Slowest relaxation of a stirred mixture of 4 species

N particles react by
2A ⇌ A + B, k = 2 forward, 6 back
2A ⇌ 2B, k = 2 forward, 18 back
A + B ⇌ 2B, k = 1 forward, 3 back
A + C ⇌ B + D, k = 1 forward, 2 back
2C ⇌ C + D, k = 3 forward, 2 back
2C ⇌ 2D, k = 18 forward, 8 back
C + D ⇌ 2D, k = 3 forward, 2 back
at rates k·nn′/N, or k·n(n − 1)/N for like reactants. Bound the master equation's least nonzero decay rate Δ, over all compositions, as N → ∞.

All bounds are rounded outwards (lower ones down, upper ones up). The percentage width comes from the printed bounds.

Write dp/dt = −Hp/N. Detailed balance holds at A:B:C:D = 3:1:2:3, so H is similar to a sum of positive terms hᵢⱼ, one for each pair of particles. It conserves n(C) + n(D). Two particles: H = [[8,−6,−36], [−4,7,−6], [−4,−1,42]] on AA,AB,BB; H = [[1,−2], [−1,2]] on AC,BD; H = [[42,−2,−16], [−6,5,−4], [−36,−3,20]] on CC,CD,DD; and H = 0 on any other pair. So a pair term has norm at most 57.422.

Upper bounds. The fractions obey a′ = −6a² + 5ab − ac + 39b² + 2bd, b′ = 6a² − 5ab + ac − 39b² − 2bd, c′ = −ac + 2bd − 39c² − cd + 18d², d′ = ac − 2bd + 39c² + cd − 18d². Near an equilibrium, linear observables are eigenfunctions up to an error of order 1/√N, so each nonzero eigenvalue x of the linearized dynamics is at least Δ. Among the species present, its matrix is minus the Jacobian. For absent species it is instead minus the rate matrix of one such particle in that background, which counts as lost when a reaction leaves two of them. A search for equilibria with low x gave these examples. By composition A:B:C:D,
3:1:0:0 has [[31,−93,0,0], [−31,93,0,0], [0,0,3,−2], [0,0,−3,2]]/4, x²(4x − 5)(x − 31) = 0, so Δ ≤ 5/4.
0:0:2:3 has [[2,−6,0,0], [−2,6,0,0], [0,0,159,−106], [0,0,−159,106]]/5, x²(5x − 8)(x − 53) = 0, so Δ ≤ 8/5.
3:1:12:18 has [[43,−129,3,−2], [−43,129,−3,2], [12,−36,957,−638], [−12,36,−957,638]]/34, x²(578x² − 30039x + 137050) = 0, so Δ ≤ 5.054.
3:1:2:3 has [[33,−99,3,−2], [−33,99,−3,2], [2,−6,162,−108], [−2,6,−162,108]]/9, x²(81x² − 3618x + 35600) = 0, so Δ ≤ (201 − √4801)/9 ≤ 14.64.
3:1:4:6 has [[35,−105,3,−2], [−35,105,−3,2], [4,−12,321,−214], [−4,12,−321,214]]/14, x²(98x² − 4725x + 37410) = 0, so Δ ≤ 9.986.

Lower bounds. H² sums products of pair terms that coincide (≥ 0), share one particle (T) or are disjoint (R ≥ 0). If T + tR ≥ κH for n particles and some fixed t, averaging over the n-subsets of N particles gives T + tR(n − 3)/(N − 3) ≥ κH(N − 2)/(n − 2). For large N the left side is at most H², so Δ ≥ κ/(n − 2). For n = 3, κ is the least generalized eigenvalue away from the zero mode. On the classes of connected states on which H acts:
AAA,AAB,ABB,BBB: H = [[24,−12,−36,0], [−12,22,−18,−108], [−12,−6,56,−18], [0,−4,−2,126]], T = [[456,−228,−900,1944], [−228,778,−498,−10368], [−300,−166,1640,−2178], [72,−384,−242,10602]], 11κ³ − 1446κ² + 49035κ − 470528 = 0, κ = 17.08
AAC,AAD,ABC,ABD,BBC,BBD: H = [[10,0,−6,−2,−36,0], [0,8,0,−6,0,−36], [−4,0,8,0,−6,−4], [−2,−4,0,9,0,−6], [−4,0,−1,0,42,0], [0,−4,−1,−1,0,46]], T = [[34,8,−18,−32,−72,36], [12,0,36,−12,0,−144], [−12,16,16,12,−6,−204], [−32,−8,18,30,72,−36], [−8,0,−1,8,0,4], [6,−16,−51,−6,6,344]], κ(79κ⁴ − 733κ³ − 4325κ² + 31701κ + 10430) = 0, κ = −6.851
ACC,ACD,ADD,BCC,BCD,BDD: H = [[44,−2,−16,0,−2,0], [−6,6,−4,0,0,−4], [−36,−3,20,0,0,0], [0,0,0,42,−2,−16], [−2,0,0,−6,7,−4], [0,−1,0,−36,−3,24]], T = [[170,−6,−32,12,−96,16], [−18,12,−4,144,24,−108], [−72,−3,0,0,72,12], [4,16,0,0,−4,−64], [−96,8,32,−12,22,−24], [12,−27,4,−144,−18,168]], κ(74κ⁴ − 629κ³ − 5618κ² + 39573κ + 66966) = 0, κ = −7.885
CCC,CCD,CDD,DDD: H = [[126,−4,−16,0], [−18,52,−8,−48], [−108,−12,30,−12], [0,−36,−6,60]], T = [[10620,−428,−1480,384], [−1926,2150,16,−2328], [−9990,24,1710,−492], [1296,−1746,−246,2436]], 4κ³ − 591κ² + 24491κ − 279620 = 0, κ = 19.03
That proves nothing.
For n = 4, t = 1, κ is the least generalized eigenvalue away from the zero mode. On the classes of connected states on which H acts:
AAAA,AAAB,AABB,ABBB,BBBB: H = [[48,−18,−36,0,0], [−24,45,−30,−108,0], [−24,−15,78,−36,−216], [0,−12,−8,147,−36], [0,0,−4,−3,252]], T + R = [[2208,−972,−2232,3240,7776], [−1296,3270,−1596,−14364,10368], [−1488,−798,6088,−5220,−59400], [480,−1596,−1160,17322,−11736], [96,96,−1100,−978,52992]], κ = 41.80
the 8 states connected to AAAC: κ = −1.779
the 9 states connected to AACC: κ = −1.363
the 8 states connected to ACCC: κ = 0.1576
CCCC,CCCD,CCDD,CDDD,DDDD: H = [[252,−6,−16,0,0], [−36,141,−12,−48,0], [−216,−27,82,−18,−96], [0,−108,−18,75,−24], [0,0,−36,−9,120]], T + R = [[53064,−1788,−4288,576,1536], [−10728,18402,−1048,−7200,2304], [−57888,−2358,10748,−516,−13056], [7776,−16200,−516,8238,−2928], [7776,1944,−4896,−1098,12144]], κ = 47.72
That proves nothing.

Lower bounds on Δ as n grows. Knabe's version uses only the n-particle gap ε and the pair term's norm, and the other columns are κ/(n − 2):
n | largest matrix | gap ε of H ≥ | Knabe (ε − 57.422)/(n − 2) | t = 0 | t = 1 | t = 100 | seconds
3 | 6 | 2.269 | none | fails (≈ −7.9) | fails (≈ −7.9) | fails (≈ −7.9) | 0.02
4 | 9 | 3.62 | none | fails (≈ −1.9) | fails (≈ −0.89) | fails (≈ −0.87) | 0.03
5 | 12 | 4.893 | none | 0.162 | 0.208 | 0.413 | 0.06
7 | 20 | 7.408 | none | 0.731 | 0.759 | 0.830 | 0.08
10 | 36 | 11.16 | none | 0.965 | 0.978 | 1.00 | 0.1
15 | 72 | 17.42 | none | 1.08 | 1.09 | 1.10 | 0.3
25 | 182 | 29.92 | none | 1.164 | 1.165 | 1.173 | 2

So 1.173 ≤ Δ ≤ 5/4, a width of 6.2% of the upper bound. A worst state (uncertified) at n = 25, t = 100 has mean composition 72:24:2:2%, against 75:25:0:0% for the best equilibrium above.